Quantum bond vibrations in a C₁₈H₁₄ skeleton with two five-membered rings and one seven-membered ring

In a Su–Schrieffer–Heeger model without Coulomb terms, 18 π electrons in all, each of spin ½, move on 18 carbon atoms, bonded along 1–2–3–4–5–6–7–8–9–10–11–12–13–14–15–6, 5–18–8, 7–11, 12–16–17. The one-electron matrix h has −t on each of the 20 bonds, and each t is the coordinate of its own untruncated oscillator, with the potential (t − 1)²/κ and the quantum ω. In units of an unstrained bond's hopping, κ = 0.6 and ω = 0.1. Enclose the ground energy E, counted from the free oscillators' zero-point energy.

Bounds are rounded outwards (lower ones down, upper ones up), and both terms of a bond's energy are rounded so as to lower it. The tables' gaps come from the printed numbers.

At t = 1, det(x + h) = (x − 1)(x¹⁷ + x¹⁶ − 19x¹⁵ − 19x¹⁴ + 143x¹³ + 139x¹² − 550x¹¹ − 506x¹⁰ + 1158x⁹ + 978x⁸ − 1323x⁷ − 985x⁶ + 761x⁵ + 475x⁴ − 183x³ − 95x² + 11x + 5). The occupied Hückel levels are −2.542, −1.998, −1.767, −1.595, −1.232, −1.000, −0.849, −0.632, −0.287, which before rounding give −23.805. A Lewis structure that doubles 1–2, 3–4, 5–18, 6–15, 7–8, 9–10, 11–12, 13–14, 16–17, at t = 1.6, gives E ≤ −9·2.6 = −23.4.

At any geometry the electrons' energy is at least −tr|X|, with X = h − μ, and tr|X| ≤ tr(A + XA⁻¹X)/2 for every matrix A > 0. That is quadratic in the t's, so H lies above a set of softened harmonic oscillators. For μ = 0 and a diagonal A, each atom adds −A/2. A bond gains −ct², with c the mean of 1/A on its two atoms, and its ground energy is −c/(1 − κc) + (ω/2)(√(1 − κc) − 1).
A = 2.1, as in McClelland's bound, gives E ≥ −18·1.05 − 20(0.6667 + 0.0078) = −32.39. Better, take A = 1.5 on the two atoms with one bond, 2 on the ten atoms with two bonds and 2.4 on the six atoms with three bonds:
two bonds of type 1–2: c = 7/12, 1 − κc = 13/20, energy −0.8975 − 0.0097
five bonds of type 2–2: c = 1/2, 1 − κc = 7/10, energy −0.7143 − 0.0082
eight bonds of type 2–3: c = 11/24, 1 − κc = 29/40, energy −0.6322 − 0.0075
five bonds of type 3–3: c = 5/12, 1 − κc = 3/4, energy −0.5556 − 0.0067
So E ≥ −(2·1.5 + 10·2 + 6·2.4)/2 − 2·0.9072 − 5·0.7225 − 8·0.6397 − 5·0.5623 = −32.056.

From above, relaxing the bonds to t = 1 + κp, with p the bond order, moves the levels to −3.37, −2.68, −2.41, −2.21, −1.75, −1.32, −1.24, −0.96, −0.49, at an elastic cost of 4.547. From the unrounded levels, that determinant gives E ≤ −28.307, and mixing in states with one phonon and one electron–hole pair gives E ≤ −28.367 (30 ms). The unrounded levels' HOMO–LUMO gap goes from 0.549 to 0.899. The tables give upper minus lower bound relative to the upper bound's gain over Hückel, here 4.562. The choice A = |X|, with μ at the Fermi level, makes the inequality exact at one geometry. At the relaxed one its diagonal is 1.41, 1.91, 1.76, 1.78, 2.06, 2.03, 1.98, 2.07, 1.74, 1.77, 2.02, 2.04, 1.75, 1.81, 1.75, 1.89, 1.43, 1.67. The first two rows are worked above, and each later bound is a separate certificate with a full matrix A.
A | E ≥ | gap
a number | −32.39 | 88%
by number of bonds | −32.056 | 81%
|X| with every t ≈ 1.36 | −28.973 | 13%
|X| at the relaxed geometry | −28.586 | 4.8%
optimized (40 ms) | −28.579 | 4.6%

At the relaxed geometry the comparison potential touches the true one and is convex, so for classical nuclei that geometry is the global minimum (to 10⁻⁶ in energy). The optimized A leaves frequencies of 0.60 to 0.87 times ω. Against the determinant it loses 0.272, 2.4% of that in the potential's minimum and 97.6% in zero-point energy, while the phonon admixture gains 0.060. Uncertified:
bonds | Hückel p | relaxed t | mean t in the lower bound
1–2 | 0.87 | 1.55 | 1.54
2–3 | 0.49 | 1.24 | 1.25
3–4 | 0.78 | 1.50 | 1.49
4–5 | 0.48 | 1.25 | 1.26
5–6 | 0.45 | 1.26 | 1.26
5–18 | 0.65 | 1.42 | 1.40
6–7, 7–11 | 0.48 | 1.28 | 1.28
6–15 | 0.62 | 1.38 | 1.37
7–8 | 0.55 | 1.35 | 1.34
8–9 | 0.50 | 1.28 | 1.29
8–18 | 0.54 | 1.31 | 1.31
9–10 | 0.74 | 1.46 | 1.46
10–11 | 0.52 | 1.30 | 1.30
11–12 | 0.54 | 1.35 | 1.33
12–13 | 0.59 | 1.35 | 1.35
12–16 | 0.44 | 1.23 | 1.23
13–14 | 0.66 | 1.40 | 1.40
14–15 | 0.64 | 1.37 | 1.38
16–17 | 0.89 | 1.55 | 1.55

one change | range of relaxed t | E ≥, relaxed A | E ≥, optimized A | E ≤ | gap
ω = 0.03 | as above | −28.391 | −28.391 | −28.326 | 1.4%
ω = 0.3 | as above | −29.144 | −29.088 | −28.469 | 13%
ω = 0.5 | as above | −29.701 | −29.564 | −28.553 | 21%
ω = 1 | as above | −31.094 | −30.662 | −28.720 | 40%
κ = 0.1 | 1.04 to 1.09 | −24.605 | −24.604 | −24.562 | 5.5%
κ = 0.2 | 1.08 to 1.18 | −25.403 | −25.401 | −25.320 | 5.3%
κ = 0.3 | 1.12 to 1.27 | −26.199 | −26.196 | −26.080 | 5.1%
κ = 1.2 | 1.39 to 2.13 | −33.380 | −33.358 | −32.989 | 4.0%
κ = 1.5 | 1.46 to 2.43 | unstable | −35.767 | −35.328 | 3.8%